Bazley against Temple for masses 1/2, 1 and 5 and charges −2, −1 and 20

In the 3D continuum (ħ = 1), three particles with masses 1/2, 1 and 5 and charges −2, −1 and 20 have
H = p₁² + p₂²/2 + p₃²/10 + 2/r₁₂ − 40/r₁₃ − 20/r₂₃.
E is the bottom of the spectrum at zero total momentum.

Final and intermediate bounds are rounded outwards (lower ones down, upper ones up), with the masses around a fixed centre rounded up. Gaps come from the printed bounds.

1. Bazley's projection. Dropping p₃²/10 leaves the masses 1/2 and 1 around a fixed centre. Without 2/r₁₂ the ground state is exp(−20r₁₃ − 20r₂₃), at −400 − 200 = −600, and the next level is 150 higher. That alone gives E ≥ −600. The bare ground state has ⟨r₁₂⟩ = 35/(16·20) = 7/64, so by Cauchy–Schwarz 2/r₁₂ is at least 2/(7/64) times its projector. That lifts this one state and leaves the next level where it is.
E ≥ −600 + min(2/(7/64), 150) = −4072/7 ≥ −581.72. It also shows that H's second level is at least −450.

2. Unscreened exponents. For ψ = exp(−18.2r₁₃ − 16.7r₂₃),
Hψ/ψ = −531.698 + 0.04/r₁₃ + 0.04/r₂₃ + 2/r₁₂ − 60.788·cos θ, with θ the angle at 3.
1/r₁₃ has mean and standard deviation 18.2, and 1/r₂₃ has 16.7; cos θ has mean 0 and variance 1/3. These are independent. Particle 2's cloud has the potential 1/r − (16.7 + 1/r)e^(−33.4r), and ⟨1/r₁₂²⟩ = ∫k dk/((1 + k²/1324.96)(1 + k²/1115.56))².
⟨1/r₁₂⟩ = 18.2·16.7·(18.2² + 3·18.2·16.7 + 16.7²)/34.9³ ≈ 10.8821
⟨1/r₁₂²⟩ = 2·303.94²·610.13/52.35² − 8·303.94⁴·ln(18.2/16.7)/52.35³ ≈ 202.178, so Var(1/r₁₂) ≈ 83.758
⟨1/(r₁₂r₁₃)⟩ = 18.2²·16.7·51.6/34.9² ≈ 234.346, so their covariance is about 36.292
⟨1/(r₁₂r₂₃)⟩ = 16.7²·18.2·53.1/34.9² ≈ 221.283, so their covariance is about 39.552
⟨cos θ/r₁₂⟩ = 303.94²/34.9³ ≈ 2.1732
H's mean is −531.698 + 0.04·18.2 + 0.04·16.7 + 2·10.8821, between −508.54 and −508.53, so E ≤ −508.53. Its variance, about (0.04·18.2)² + (0.04·16.7)² + 60.788²/3 + 4·83.758 + 0.16·36.292 + 0.16·39.552 − 243.152·2.1732, is at most 1052.
Temple's inequality, mean − variance/(second level − mean), gives E ≥ −508.54 − 1052/(508.53 − 450) ≥ −526.52.

3. Screened exponents. For ψ = exp(−18r₁₃ − 16r₂₃),
Hψ/ψ = −510 − 0.4/r₁₃ − 0.8/r₂₃ + 2/r₁₂ − 57.6·cos θ.
1/r₁₃ has mean and standard deviation 18, and 1/r₂₃ has 16.
⟨1/r₁₂⟩ = 18·16·(18² + 3·18·16 + 16²)/34³ ≈ 10.5809
⟨1/r₁₂²⟩ = 2·288²·580/68² − 8·288⁴·ln(18/16)/68³ ≈ 191.203, so Var(1/r₁₂) ≈ 79.248
⟨1/(r₁₂r₁₃)⟩ = 18²·16·50/34² ≈ 224.221, so their covariance is about 33.765
⟨1/(r₁₂r₂₃)⟩ = 16²·18·52/34² ≈ 207.280, so their covariance is about 37.986
⟨cos θ/r₁₂⟩ = 288²/34³ ≈ 2.1103
H's mean is −510 − 0.4·18 − 0.8·16 + 2·10.5809, between −508.84 and −508.83, so E ≤ −508.83. Its variance, about (0.4·18)² + (0.8·16)² + 57.6²/3 + 4·79.248 − 1.6·33.765 − 3.2·37.986 − 230.4·2.1103, is at most 976.8.
Temple's inequality gives E ≥ −508.84 − 976.8/(508.83 − 450) ≥ −525.45.

4. Retuned exponents, aimed at Temple's bound. For ψ = exp(−18.06r₁₃ − 16.3r₂₃),
Hψ/ψ = −518.19396 − 0.268/r₁₃ − 0.44/r₂₃ + 2/r₁₂ − 58.8756·cos θ.
1/r₁₃ has mean and standard deviation 18.06, and 1/r₂₃ has 16.3.
⟨1/r₁₂⟩ = 18.06·16.3·(18.06² + 3·18.06·16.3 + 16.3²)/34.36³ ≈ 10.7037
⟨1/r₁₂²⟩ = 2·294.378²·591.8536/60.4736² − 8·294.378⁴·ln(18.06/16.3)/60.4736³ ≈ 195.634, so Var(1/r₁₂) ≈ 81.065
⟨1/(r₁₂r₁₃)⟩ = 18.06²·16.3·50.66/34.36² ≈ 228.130, so their covariance is about 34.821
⟨1/(r₁₂r₂₃)⟩ = 16.3²·18.06·52.42/34.36² ≈ 213.051, so their covariance is about 38.581
⟨cos θ/r₁₂⟩ = 294.378²/34.36³ ≈ 2.1362
H's mean is −518.19396 − 0.268·18.06 − 0.44·16.3 + 2·10.7037, between −508.80 and −508.79, so E ≤ −508.79. Its variance, about (0.268·18.06)² + (0.44·16.3)² + 58.8756²/3 + 4·81.065 − 1.072·34.821 − 1.76·38.581 − 235.5024·2.1362, is at most 946.3.
Temple's inequality gives E ≥ −508.80 − 946.3/(508.79 − 450) ≥ −524.90.

Result: −524.90 ≤ E ≤ −508.83. Relative to the trial state's total binding, 508.83, the gaps are 17.9% (no repulsion), 14.3% (Bazley), 3.5% (Temple, unscreened exponents), 3.3% (Temple, screened exponents) and 3.2% (Temple, retuned exponents). A large basis gives −509.81 (uncertified), 15.09 above the lower bound and 0.98 below the upper. By Eckart's inequality, the ground state's weight in exp(−18r₁₃ − 16r₂₃) is at least (508.83 − 450)/(524.90 − 450) ≥ 0.78.

Second case. Three particles with masses 1/2, 1 and 5 and charges −3/2, −1 and 20 have
H = p₁² + p₂²/2 + p₃²/10 + 3/(2r₁₂) − 30/r₁₃ − 20/r₂₃.

1. Bazley's projection. Since p₃² = (p₁ + p₂)² = −p₁²/3 + p₂²/4 + (3/4)((4/3)p₁ + p₂)², the kinetic energy is at least that of masses 0.518 and 0.953 around a fixed centre. Without 3/(2r₁₂) the ground state is exp(−15.54r₁₃ − 19.06r₂₃), at −233.1 − 190.6 = −423.7, and the next level is 142.95 higher. That alone gives E ≥ −423.7. The bare ground state has ⟨r₁₂⟩ = 3/31.08 + 3/38.12 − (3·15.54² + 7·15.54·19.06 + 3·19.06²)/(2·34.6³) ≤ 0.1283, so by Cauchy–Schwarz 3/(2r₁₂) is at least (3/2)/0.1283 times its projector.
E ≥ −423.7 + min((3/2)/0.1283, 142.95) ≥ −412.01. It also shows that H's second level is at least −280.75.

2. Unscreened exponents. For ψ = exp(−13.6r₁₃ − 16.7r₂₃),
Hψ/ψ = −370.79 − 0.08/r₁₃ + 0.04/r₂₃ + 3/(2r₁₂) − 45.424·cos θ, with θ the angle at 3.
1/r₁₃ has mean and standard deviation 13.6, and 1/r₂₃ has 16.7; cos θ has mean 0 and variance 1/3. These are independent. Particle 2's cloud has the potential 1/r − (16.7 + 1/r)e^(−33.4r), and ⟨1/r₁₂²⟩ = ∫k dk/((1 + k²/739.84)(1 + k²/1115.56))².
⟨1/r₁₂⟩ = 13.6·16.7·(13.6² + 3·13.6·16.7 + 16.7²)/30.3³ ≈ 9.35002
⟨1/r₁₂²⟩ = 2·227.12²·463.85/93.93² − 8·227.12⁴·ln(16.7/13.6)/93.93³ ≈ 149.514, so Var(1/r₁₂) ≈ 62.091
⟨1/(r₁₂r₁₃)⟩ = 13.6²·16.7·47/30.3² ≈ 158.127, so their covariance is about 30.967
⟨1/(r₁₂r₂₃)⟩ = 16.7²·13.6·43.9/30.3² ≈ 181.364, so their covariance is about 25.219
⟨cos θ/r₁₂⟩ = 227.12²/30.3³ ≈ 1.8543
H's mean is −370.79 − 0.08·13.6 + 0.04·16.7 + (3/2)·9.35002, between −357.19 and −357.18, so E ≤ −357.18. Its variance, about (0.08·13.6)² + (0.04·16.7)² + 45.424²/3 + (9/4)·62.091 − 0.24·30.967 + 0.12·25.219 − 136.272·1.8543, is at most 572.1.
Temple's inequality, mean − variance/(second level − mean), gives E ≥ −357.19 − 572.1/(357.18 − 280.75) ≥ −364.68.

3. Screened exponents. For ψ = exp(−13.4r₁₃ − 16.4r₂₃),
Hψ/ψ = −358.892 − 0.52/r₁₃ − 0.32/r₂₃ + 3/(2r₁₂) − 43.952·cos θ.
1/r₁₃ has mean and standard deviation 13.4, and 1/r₂₃ has 16.4.
⟨1/r₁₂⟩ = 13.4·16.4·(13.4² + 3·13.4·16.4 + 16.4²)/29.8³ ≈ 9.199436
⟨1/r₁₂²⟩ = 2·219.76²·448.52/89.4² − 8·219.76⁴·ln(16.4/13.4)/89.4³ ≈ 144.7275, so Var(1/r₁₂) ≈ 60.098
⟨1/(r₁₂r₁₃)⟩ = 13.4²·16.4·46.2/29.8² ≈ 153.2015, so their covariance is about 29.929
⟨1/(r₁₂r₂₃)⟩ = 16.4²·13.4·43.2/29.8² ≈ 175.3249, so their covariance is about 24.454
⟨cos θ/r₁₂⟩ = 219.76²/29.8³ ≈ 1.8249
H's mean is −358.892 − 0.52·13.4 − 0.32·16.4 + (3/2)·9.199436, between −357.31 and −357.30, so E ≤ −357.30. Its variance, about (0.52·13.4)² + (0.32·16.4)² + 43.952²/3 + (9/4)·60.098 − 1.56·29.929 − 0.96·24.454 − 131.856·1.8249, is at most 544.5.
Temple's inequality gives E ≥ −357.31 − 544.5/(357.30 − 280.75) ≥ −364.43.

Result: −364.43 ≤ E ≤ −357.30. Relative to the trial state's total binding, 357.30, the gaps are 18.6% (no repulsion), 15.3% (Bazley), 2.1% (Temple, unscreened exponents) and 2.0% (Temple, screened exponents). A large basis gives −358.12 (uncertified). By Eckart's inequality, the ground state's weight in exp(−13.4r₁₃ − 16.4r₂₃) is at least (357.30 − 280.75)/(364.43 − 280.75) ≥ 0.914.